An electron and a repulsive charge in a disc with a magnetic field: Temple and Lehmann bounds

In effective atomic units, H = ½(−i∇ + A)² + 1/r acts in the 2D continuum region r < 1.5, with ψ = 0 at r = 1.5. The vector potential A_φ = ½r describes a uniform field B = 1. States go as e^(imφ). Enclose E, the second level with m = −2. Levels are counted within that sector.

Bounds, including intermediate ones, are rounded outwards (lower ones down, upper ones up). Gaps and percentages come from the printed numbers.

If E < ρ ≤ E₃, the third level, then (H − E)(H − ρ) ≥ 0. That gives Temple's E ≥ ⟨H⟩ − variance/(ρ − ⟨H⟩) whenever ⟨H⟩ < ρ. Here ½(m/r + A_φ)² = 2/r² − 1 + 0.125r². Since 1/r − 1 + 0.125r² ≥ −5/96, and the third level without it is at least 30, E₃ ≥ 29.94. Rounding down, take ρ = 29.

Put r = 1.5x and write the radial function as r² f(x). On 0 < x < 1,
  Hf = [−64x f″ − 320f′ + (192 − 288x + 81x³)f]/(288x).
The measure is x⁵ dx, and f needs f(1) = 0. The first four basis functions are
  f₁ = 1 − x,  Hf₁ = (16/9)/x − 5/3 + x + (9/32)x² − (9/32)x³
  f₂ = x − x²,  Hf₂ = −(10/9)/x + 10/3 − (5/3)x + x² + (9/32)x³ − (9/32)x⁴
  f₃ = x² − x³,  Hf₃ = −8/3 + (16/3)x − (5/3)x² + x³ + (9/32)x⁴ − (9/32)x⁵
  f₄ = x³ − x⁴,  Hf₄ = −(14/3)x + (70/9)x² − (5/3)x³ + x⁴ + (9/32)x⁵ − (9/32)x⁶
i, j | ⟨fᵢ, fⱼ⟩ | ⟨fᵢ, Hfⱼ⟩ | ⟨Hfᵢ, Hfⱼ⟩
1, 1 | 1/168 | 1849/48384 | 1169711/3649536
1, 2 | 1/252 | 8989/332640 | 21692131/75479040
2, 2 | 1/360 | 9517/443520 | ≈0.309683428
1, 3 | 1/360 | 26791/1330560 | ≈0.272122802
2, 3 | 1/495 | 50033/2882880 | ≈0.320928129
3, 3 | 1/660 | 85933/5765760 | ≈0.351425066
1, 4 | 1/495 | 57791/3706560 | 811775/3075072
2, 4 | 1/660 | 148273/10378368 | ≈0.327484937
3, 4 | 1/858 | 55547/4324320 | ≈0.371802557
4, 4 | 1/1092 | 794047/69189120 | ≈0.403849075

The 2×2 secular equation ε² − 24.65057ε + 114.0044 ≈ 0 has roots 6.1684 and 18.483 (rounded up), so E ≤ 18.483. Lehmann's vector, which maximizes the Temple bound, is near
  f = f₁ − f₂ = 1 − 2x + x²,
  Hf = (26/9)/x − 5 + (8/3)x − (23/32)x² − (9/16)x³ + (9/32)x⁴,
with ⟨H⟩ = 4991/704 ≈ 7.089 and variance 19.55. Subtracting 19.55/21.91 ≈ 0.892 gives E ≥ 6.197.
The 3×3 secular equation ε³ − 61.36470ε² + 982.2251ε − 3941.515 ≈ 0 has roots 6.1185, 16.723 and 38.525 (rounded up), so E ≤ 16.723. Lehmann's vector is near
  f = 9f₁ − 22f₂ + 12f₃ = 9 − 31x + 34x² − 12x³,
  Hf = (364/9)/x − 361/3 + (329/3)x − (1263/32)x² + (105/32)x³ + (153/16)x⁴ − (27/8)x⁵,
with ⟨H⟩ = 1287641/76960 ≈ 16.731 and variance 15.87. Subtracting 15.87/12.27 ≈ 1.293 gives E ≥ 15.43.
The 4×4 secular equation ε⁴ − 124.565ε³ + 4653.77ε² − 60974.7ε + 225948 ≈ 0 has roots 6.1164, 16.340, 32.462 and 69.648 (rounded up), so E ≤ 16.340. Lehmann's vector is near
  f = 3f₁ + 4f₂ − 24f₃ + 16f₄ = 3 + x − 28x² + 40x³ − 16x⁴,
  Hf = (8/9)/x + 217/3 − (619/3)x + (48755/288)x² − (4837/96)x³ + (65/8)x⁴ + (45/4)x⁵ − (9/2)x⁶,
with ⟨H⟩ ≈ 16.4234 and variance 4.4705. Subtracting 4.4705/12.577 ≈ 0.3555 gives E ≥ 16.067.

More polynomials close the gap, which is given relative to Δ = E₃ − E ≈ 14.5:
functions | Ritz upper | Temple with Ritz's vector | Lehmann lower | gap/Δ | seconds
2 | 19 | 0 | 6 | 0.90 | 0.002
3 | 16.8 | 15.1 | 15.5 | 0.090 | 0.003
4 | 16.34 | 15.42 | 16.08 | 0.018 | 0.005
5 | 16.288 | 16.224 | 16.262 | 0.0018 | 0.006
7 | 16.28190 | 16.28127 | 16.28160 | 2.1e-5 | 0.01
9 | 16.28186820 | 16.28186608 | 16.28186727 | 6.4e-8 | 0.02

The lower bound that each floor gives, with four functions (the last is min Hψ/ψ for a polynomial with two nodes):
floor | ρ | Lehmann
potential's minimum | 29.94 | 16.110
local energy | 30.7 | 16.130
At ρ = 29, raising the lower bound from 16.08 to 16.28186727 closes 78% of the 4-function gap.

Local-energy bounds on the lowest level at five values of m:
m | lower | upper
1 | 5.194 | 5.195
0 | 3.320 | 3.321
−1 | 4.194 | 4.195
−2 | 6.116 | 6.117
−3 | 8.718 | 8.719
So E lies above the lowest levels of m = 1, 0, −1, −2 and −3.